Bottom of the lowest band, from local energies, in a rhombohedral lattice with space group R3̄m

A particle in the infinite continuum has H = −∇² + V, where

V = −0.3 C₁ + 0.1 C₂
C₁ = cos 3z
C₂ = cos(x − 2z) + cos(y + 2z) + cos(x − y + 2z)

The coordinates are the phases bᵢ·r of the conventional cell's reciprocal basis, so ∇² = ∂x² + ∂x∂y + ∂y² + 0.1∂z², with energies in units of ħ²b₁²/2m. Reciprocal vectors G = (h, j, l) have integer entries with j + l − h divisible by 3, and |G|² = h² + hj + j² + 0.1l². Bound the least energy E₀, which is measured from V's mean.

Bounds and percentage ranges are rounded outwards (lower limits down, upper ones up). Percentages come from the printed numbers.

Term by term V ≥ −(0.3×1 + 0.1×3) = −0.6, and subdividing the cell proves V ≥ v = −0.491. To improve on E₀ ≥ −0.491, write H = (∇ + ∇S)†·(∇ + ∇S) + ε, with S real and periodic. Here ε = V + ∇²S − |∇S|² is the local energy of exp(−S). The first term is nonnegative and annihilates exp(−S), so min ε ≤ E₀ ≤ max ε (Barta).

Build S from C₁ and C₂. Each symmetrized wave C below has −∇²C = tC, so its coefficient in ∇Cᵢ·∇Cⱼ is that in CᵢCⱼ times (tᵢ + tⱼ − t)/2.

wave | t | size at most
C₁ | 0.9 | 1
C₂ | 1.4 | 3
C₃ = cos(x + z) + cos(y − z) + cos(x − y − z) | 1.1 | 3
C₄ = cos(x + 4z) + cos(y − 4z) + cos(x − y − 4z) | 2.6 | 3
C₅ = cos(2x − y) + cos(x − 2y) + cos(x + y) | 3 | 3
C₆ = cos(x − 5z) + cos(y + 5z) + cos(x − y + 5z) | 3.5 | 3
C₇ = cos 6z | 3.6 | 1
C₈ = cos(2x − 4z) + cos(2y + 4z) + cos(2x − 2y + 4z) | 5.6 | 3

C₁² = 1/2 + (1/2) C₇, so |∇C₁|² = 9/20 − (9/20) C₇
C₁C₂ = (1/2) C₃ + (1/2) C₆, so ∇C₁·∇C₂ = (3/10) C₃ − (3/10) C₆
C₂² = 3/2 + C₄ + C₅ + (1/2) C₈, so |∇C₂|² = 21/10 + (1/10) C₄ − (1/10) C₅ − (7/10) C₈

For S = s₁C₁ + s₂C₂, ε has mean −0.45 s₁² − 2.1 s₂², and its terms include C₁ times −0.3 − 0.9 s₁ and C₂ times 0.1 − 1.4 s₂.

The coefficients −1/3 and 1/14 would make ∇²S cancel V. Tuned for a term-by-term estimate, S = −0.33 C₁ + 0.071 C₂ gives
ε = −0.0595911 − 0.003 C₁ + 0.0006 C₂ + 0.014058 C₃ − 0.0005041 C₄ + 0.0005041 C₅ − 0.014058 C₆ + 0.049005 C₇ + 0.0035287 C₈.
The waves add up to at most 0.15177 in size, so E₀ ≥ −0.2114.

Tuned for the true minimum, S = −0.26 C₁ + 0.057 C₂ gives
ε = −0.0372429 − 0.066 C₁ + 0.0202 C₂ + 0.008892 C₃ − 0.0003249 C₄ + 0.0003249 C₅ − 0.008892 C₆ + 0.03042 C₇ + 0.0022743 C₈.
At (0, 0, π/2), ε ≈ −0.1214, and subdivision proves −0.1271 ≤ ε ≤ 0.127 everywhere.

Since min ε is concave in S, it can be maximized numerically, and then proved by subdivision. The listed waves join S in order of their terms' sizes in the last ε above. The shortfall is measured from the upper end of −0.05869 ≤ E₀ ≤ −0.05868, which Ritz's method and a Schur complement give in 795 fully symmetric functions (the ground state is positive, so it has that symmetry).

waves in S | rounded coefficients of C₁, C₂ | E₀ ≥ | relative shortfall | time
C₁ and C₂ | −0.26, 0.057 | −0.1266 | 116% | 0.1 s
+ C₃, C₇ | −0.29, 0.065 | −0.0898 | 53% | 0.5 s
+ C₄, C₅, C₆, C₈ | −0.31, 0.070 | −0.0672 | 15% | 1.9 s

The dual of the first row minimizes the energy over densities subject only to the uncertainty relation ⟨−∇²⟩ ≥ (81/400) ⟨C₁⟩²/⟨9/20 − (9/20) C₇⟩ and those for other mixtures of C₁ and C₂. These means are uncertified:

mean of | relaxed density | ground state
C₁ | 0.50 | 0.31
C₂ | −0.60 | −0.22
−∇² | 0.082 | 0.055

Second-order perturbation theory gives −0.3²×(1/2)/0.9 − 0.1²×(3/2)/1.4 ≈ −0.06071, which is provably too low, by 3.4% to 3.5% of |E₀|.